Quantum bond vibrations in a C₂₈H₁₆ skeleton with seven six-membered rings

In a Su–Schrieffer–Heeger model without Coulomb terms, 28 π electrons in all, each of spin ½, move on 28 carbon atoms, bonded along 1–2–3–4–5–6–7–8–9–10–11–12–13–14–1, 2–28–27–26–4, 3–12, 6–11, 8–21–22–23–24–25–20–21, 9–18–19–20, 10–15–16–17–18. The one-electron matrix h has −t on each of the 34 bonds, and each t is the coordinate of its own untruncated oscillator, with the potential (t − 1)²/κ and the quantum ω. In units of an unstrained bond's hopping, κ = 0.5 and ω = 0.1. Enclose the ground energy E, counted from the free oscillators' zero-point energy.

Bounds are rounded outwards (lower ones down, upper ones up), and both terms of a bond's energy are rounded so as to lower it. The tables' gaps come from the printed numbers.

At t = 1, det(x + h) = x²(x − 1)²(x + 1)²(x²² − 32x²⁰ + 444x¹⁸ − 3519x¹⁶ + 17664x¹⁴ − 58817x¹² + 132172x¹⁰ − 199720x⁸ + 197986x⁶ − 121949x⁴ + 41717x² − 5959). The occupied Hückel levels are −2.617, −2.410, −2.088, −1.884, −1.749, −1.558, −1.428, −1.172, −1.151, −1.000, −1.000, −0.863, −0.688, 0, which before rounding give −39.211. A Lewis structure that doubles 2–28, 4–5, 6–7, 8–9, 10–15, 11–12, 13–14, 16–17, 18–19, 20–25, 21–22, 23–24, 26–27, at t = 1.5, gives E ≤ −13·2.5 = −32.5.

At any geometry the electrons' energy is at least −tr|X|, with X = h − μ, and tr|X| ≤ tr(A + XA⁻¹X)/2 for every matrix A > 0. That is quadratic in the t's, so H lies above a set of softened harmonic oscillators. For μ = 0 and a diagonal A, each atom adds −A/2. A bond gains −ct², with c the mean of 1/A on its two atoms, and its ground energy is −c/(1 − κc) + (ω/2)(√(1 − κc) − 1).
A = 2.1, as in McClelland's bound, gives E ≥ −28·1.05 − 34(0.625 + 0.0064) = −50.8676. Better, take A = 1.9 on the 16 atoms with two bonds and 2.3 on the twelve atoms with three bonds:
nine bonds of type 2–2: c = 10/19, 1 − κc = 14/19, energy −0.7143 − 0.0071
14 bonds of type 2–3: c = 210/437, 1 − κc = 332/437, energy −0.6326 − 0.0065
eleven bonds of type 3–3: c = 10/23, 1 − κc = 18/23, energy −0.5556 − 0.0058
So E ≥ −(16·1.9 + 12·2.3)/2 − 9·0.7214 − 14·0.6391 − 11·0.5614 = −50.6154.

From above, relaxing the bonds to t = 1 + κp, with p the bond order, moves the levels to −3.33, −3.08, −2.70, −2.43, −2.28, −2.02, −1.86, −1.53, −1.48, −1.31, −1.28, −1.12, −0.92, 0, at an elastic cost of 5.736. From the unrounded levels, that determinant gives E ≤ −44.943, and mixing in states with one phonon and one electron–hole pair gives E ≤ −45.034 (60 ms). The unrounded levels' HOMO–LUMO gap stays at 0. The tables give upper minus lower bound relative to the upper bound's gain over Hückel, here 5.823. The choice A = |X|, with μ at the Fermi level, makes the inequality exact at one geometry. The first two rows are worked above, and the last bound is a separate certificate with a full matrix A.
A | E ≥ | gap
a number | −50.8676 | 100%
by number of bonds | −50.6154 | 96%
|X| with every t ≈ 1.29 | no bound: A is singular | undefined
|X| at the relaxed geometry | no bound: A is singular | undefined
optimized (20 ms) | −45.582 | 9.4%

The optimized A leaves frequencies of 0.51 to 0.89 times ω. Against the determinant it loses 0.639, 33% of that in the potential's minimum and 67% in zero-point energy, while the phonon admixture gains 0.091. Uncertified:
bonds | relaxed t | mean t in the lower bound
1–2, 2–3, 2–28, 3–12, 4–26, 6–7, 9–10, 17–18 and 1 more | 1.27 | 1.27
1–14, 16–17, 27–28 | 1.34 | 1.34
3–4, 9–18 | 1.25 | 1.25
4–5, 10–15, 12–13, 18–19 | 1.29 | 1.29
5–6 | 1.29 | 1.28
6–11, 20–21 | 1.26 | 1.26
7–8 | 1.32 | 1.32
8–9 | 1.26 | 1.25
8–21 | 1.22 | 1.22
10–11 | 1.25 | 1.24
11–12 | 1.24 | 1.24
13–14, 15–16, 26–27 | 1.33 | 1.33
19–20 | 1.28 | 1.28
21–22, 23–24 | 1.30 | 1.30
22–23 | 1.35 | 1.35
24–25 | 1.36 | 1.36

one change | range of relaxed t | E ≥, relaxed A | E ≥, optimized A | E ≤ | gap
ω = 0.03 | as above | singular | −45.252 | −44.971 | 4.9%
ω = 0.3 | as above | singular | −46.336 | −45.184 | 19%
ω = 0.5 | as above | singular | −47.004 | −45.307 | 28%
ω = 1 | as above | singular | −48.522 | −45.547 | 47%
κ = 0.1 | 1.04 to 1.07 | singular | −40.569 | −40.379 | 16%
κ = 0.2 | 1.09 to 1.14 | singular | −41.839 | −41.545 | 13%
κ = 0.3 | 1.13 to 1.22 | singular | −43.094 | −42.709 | 11%
κ = 1.2 | 1.49 to 1.90 | singular | −54.214 | −53.146 | 7.7%
κ = 1.5 | 1.60 to 2.14 | singular | −57.920 | −56.618 | 7.5%